Certified correlations of the spin-(½, 1) Heisenberg dimerized J₁–J₂ chain

Each cell n ∈ ℤ has spins aₙ and bₙ of lengths ½ and 1 (ħ = 1), and

H = Σₙ [aₙ·bₙ + 0.25 bₙ·aₙ₊₁ − aₙ·aₙ₊₁ − bₙ·bₙ₊₁].

Bound the mean of O = aₙ·bₙ, averaged over n, in every ground state, and then other correlations.

Bounds are rounded outwards (lower ones down, upper ones up). Widths come from the printed bounds.

The spectrum of O runs from −1 to 0.5. A matrix-product state of bond dimension χ = 48 has energy at most U = −2.0986 per cell. A ground state of H is a trial state for H + tΣₙO, so if that operator's energy is at least L(t), then t⟨O⟩ ≥ L(t) − U.

For t = 1, that operator is the sum of the translates of

K = 1.6 a₂·b₂ + 0.4 a₃·b₃ + 0.7 b₁·a₂ − 0.45 b₂·a₃ − a₂·a₃ + 0.2 b₁·b₂ − 1.2 b₂·b₃.

The lowest sectors of K begin at −2.851 for total spin 0, −2.935 for 1 and −2.983 for 2. So ⟨O⟩ ≥ (−2.983 + 2.0986)/1 ≥ −0.885.

For t = −1, take

K = 0.25 b₁·a₂ − a₁·a₂ − b₁·b₂.

The sectors of K begin at (27 − 3√33)/16 ≈ 0.610 for total spin 0, −1.4444 for 1, −1.341 for 2 and −1.125 for 3. The lowest is a root of 256λ⁴ − 704λ³ − 156λ² + 1488λ − 761. So ⟨O⟩ ≤ (−1.445 + 2.0986)/(−1) ≤ −0.653.

Averaged over translations, any state's density matrix on the consecutive sites a₁, b₁, a₂, b₂, a₃, b₃, a₄, b₄, a₅ (written a₁…a₅) has equal marginals on its first and last seven spins. Minimizing the energy over all such matrices, at round values of t picked with hindsight from the optimization below, gives:

t | L(t) | ⟨O⟩
−1 | −1.413 | ≤ −0.685
−0.5 | −1.742 | ≤ −0.713
−0.2 | −1.9603 | ≤ −0.691
0.2 | −2.2729 | ≥ −0.872
0.5 | −2.520 | ≥ −0.843
1 | −2.948 | ≥ −0.850

With t optimized for each side, and shown rounded, the interval closes as follows. Each row rests on separate certificates, which are not printed. Widths are fractions of the operator's spectral range.

best cluster tried of each length, by L(0) | L(0) | best t (lower, upper) | ⟨O⟩ | width | time
a₁…b₂ | −2.218 | 2.76, −1.178 | −0.935 to −0.663 | 18% | 0.06 s
b₁…b₃ | −2.147 | 1.18, −0.84 | −0.882 to −0.678 | 14% | 0.09 s
a₁…b₃ | −2.146 | 1.17, −0.78 | −0.882 to −0.679 | 14% | 0.1 s
b₁…b₄ | −2.120 | 0.68, −0.519 | −0.852 to −0.707 | 9.7% | 0.2 s
a₁…b₄ | −2.120 | 0.68, −0.519 | −0.852 to −0.707 | 9.7% | 0.5 s
a₁…a₅ | −2.114 | 0.55, −0.44 | −0.842 to −0.715 | 8.5% | 3 s

Without any U, a₁…a₅ allows −1 to 0.5; with U = −1.87499 (χ = 1), −0.967 to −0.482; with U = −2.05 (χ = 2), −0.895 to −0.640; with U = −2.0946 (χ = 4), −0.849 to −0.707.

The same method bounds other means. The last two columns, from the density matrix that gives L(0) and from the trial state, are uncertified.

operator | spectral range | proved on a₁…a₅ | width | at L(0) | trial state
aₙ·bₙ | 1.5 | −0.842 to −0.715 | 8.5% | −0.782 | −0.788
bₙ·aₙ₊₁ | 1.5 | −0.656 to −0.502 | 10% | −0.581 | −0.574
aₙ·aₙ₊₁ | 1 | 0.207 to 0.242 | 3.5% | 0.228 | 0.223
bₙ·bₙ₊₁ | 3 | 0.916 to 0.987 | 2.4% | 0.959 | 0.944
aₙ·bₙ₊₁ | 1.5 | −0.608 to −0.452 | 10% | −0.538 | −0.510
bₙ·aₙ₊₂ | 1.5 | −0.563 to −0.378 | 12% | −0.478 | −0.438
aₙ·aₙ₊₂ | 1 | 0.160 to 0.236 | 7.6% | 0.201 | 0.190
bₙ·bₙ₊₂ | 3 | 0.834 to 0.975 | 4.7% | 0.920 | 0.874
aₙ·bₙ₊₂ | 1.5 | −0.569 to −0.354 | 14% | −0.462 | −0.414

These averages over n have consequences. The spins aₙ and bₙ are entangled for at least some n, as −0.715 < −0.5, the limit for separable states. The spins bₙ and aₙ₊₁ are entangled for at least some n, as −0.502 < −0.5.